Casimir inequalities for the spin-1 Heisenberg distorted diamond chain

Each cell n ∈ ℤ has spins aₙ, bₙ and cₙ of length 1 (ħ = 1), and

H = Σₙ [2 (aₙ·bₙ + cₙ·aₙ₊₁) + 4 bₙ·cₙ + aₙ·cₙ + bₙ·aₙ₊₁].

Bound the ground-state energy per cell, e, in exact rationals by adding angular momenta.

Bounds and percentage ranges are rounded outwards (lower ends down, upper ends up). The gap and percentages come from the printed bounds.

Averaged over n, let x = ⟨aₙ·bₙ + cₙ·aₙ₊₁⟩/2, y = ⟨bₙ·cₙ⟩ and z = ⟨aₙ·cₙ + bₙ·aₙ₊₁⟩/2, so that e = 4x + 4y + 2z. A block here is two groups of spins, with one coupling inside each and one between them. The pairs in a group of total length A add up to [A(A + 1) − Σs(s + 1)]/2, and groups of lengths A ≥ B have a scalar product in [−B(A + 1), AB]. A block's lowest level, averaged over its images under the lattice's symmetries, is a linear inequality on the means, and a linear program combines these.

Single bonds give x ≥ −2, y ≥ −2 and z ≥ −2, so e ≥ −8 − 8 − 4 = −20.

Blocks of three spins:
- With a₁ + c₁ of length 0, 1 or 2, 2 b₁·(a₁ + c₁) + a₁·c₁ is at least 0 − 2 = −2, −4 − 1 = −5 or −6 + 1 = −5, so 2x + 2y + z ≥ −5 (the last optimum had −10).
Then e = 2(2x + 2y + z) ≥ −10. An optimal point is x = −3/2, y = −1, z = 0. Such blocks of four, five or six gain nothing in x, y and z alone.

All two-group blocks of up to six among seven consecutive spins (ordered a₁, b₁, c₁, a₂, …), with 12 unknowns, stay at −10.

From above, take products of blocks in which two groups at full length are coupled to their least total spin. The projection theorem gives the moments, and a bond between blocks has their product. Periods of 1, 2 and 3 cells were searched.
- Single spins, repeated every two cells: point a₁, c₁, b₂ up and b₁, a₂, c₂ down. Then x = −1, y = −1 and z = 1, so e ≤ −6.
- Pairs, repeated every cell: couple b₁ with c₁ to a singlet, so that ⟨b₁·c₁⟩ = −2; point a₁ up. Then x = 0, y = −2 and z = 0, so e ≤ −8.
- Up to five spins, repeated every two cells: couple b₁ with c₁ to a singlet, so that ⟨b₁·c₁⟩ = −2; couple a₂ + c₂ (spin 2) with b₂ + a₃ (spin 2) to a singlet, so that, for example, ⟨a₂·b₂⟩ = −3/2. Then x = (2×0 − 2×3/2)/4 = −3/4, y = (−2 − 3/2)/2 = −7/4 and z = (2×0 + 2×1)/4 = 1/2, so e ≤ −9.

Numerically, locally translation-invariant density matrices on 7 spins certify e ≥ −9.9221 (0.9 s for the best cluster tried), and a matrix-product state of bond dimension 32 certifies e ≤ −9.9177 (1 s). The gap between the rational bounds −10 and −9 is 1.00, about 10% of |e| ≈ 9.9177. By the numerical bounds, the rational lower bound's own error is 7 to 9% of that gap.

The matrix-product state has x = −1.310, y = −1.485 and z = 0.632 (uncertified).

With coupling J on the z bonds, e = 4x + 4y + 2Jz. Other blocks then matter too:
- a₁·c₁ ≤ 1×1, so z ≤ 1.
- With b₁ + c₁ of length 0, 1 or 2, (a₁ + a₂)·(b₁ + c₁) + 3 b₁·c₁ is at least 0 − 6 = −6, −3 − 3 = −6 or −6 + 3 = −3, so 2x + 3y + 2z ≥ −6.
- With b₁ + c₁ of length 0, 1 or 2, 2 (a₁ + a₂)·(b₁ + c₁) + 3 b₁·c₁ is at least 0 − 6 = −6, −6 − 3 = −9 or −12 + 3 = −9, so 4x + 3y + 4z ≥ −9.
- a₂·(b₁ + c₂) ≥ −1×(2 + 1), so z ≥ −3/2.

J | optimal x, y, z | e ≥
0 to 1 | −1, −2, 1 | −12 + 2J
1 to 2 | −3/2, −1, 0 | −10
2 to 16 | 0, −1, −3/2 | −4 − 3J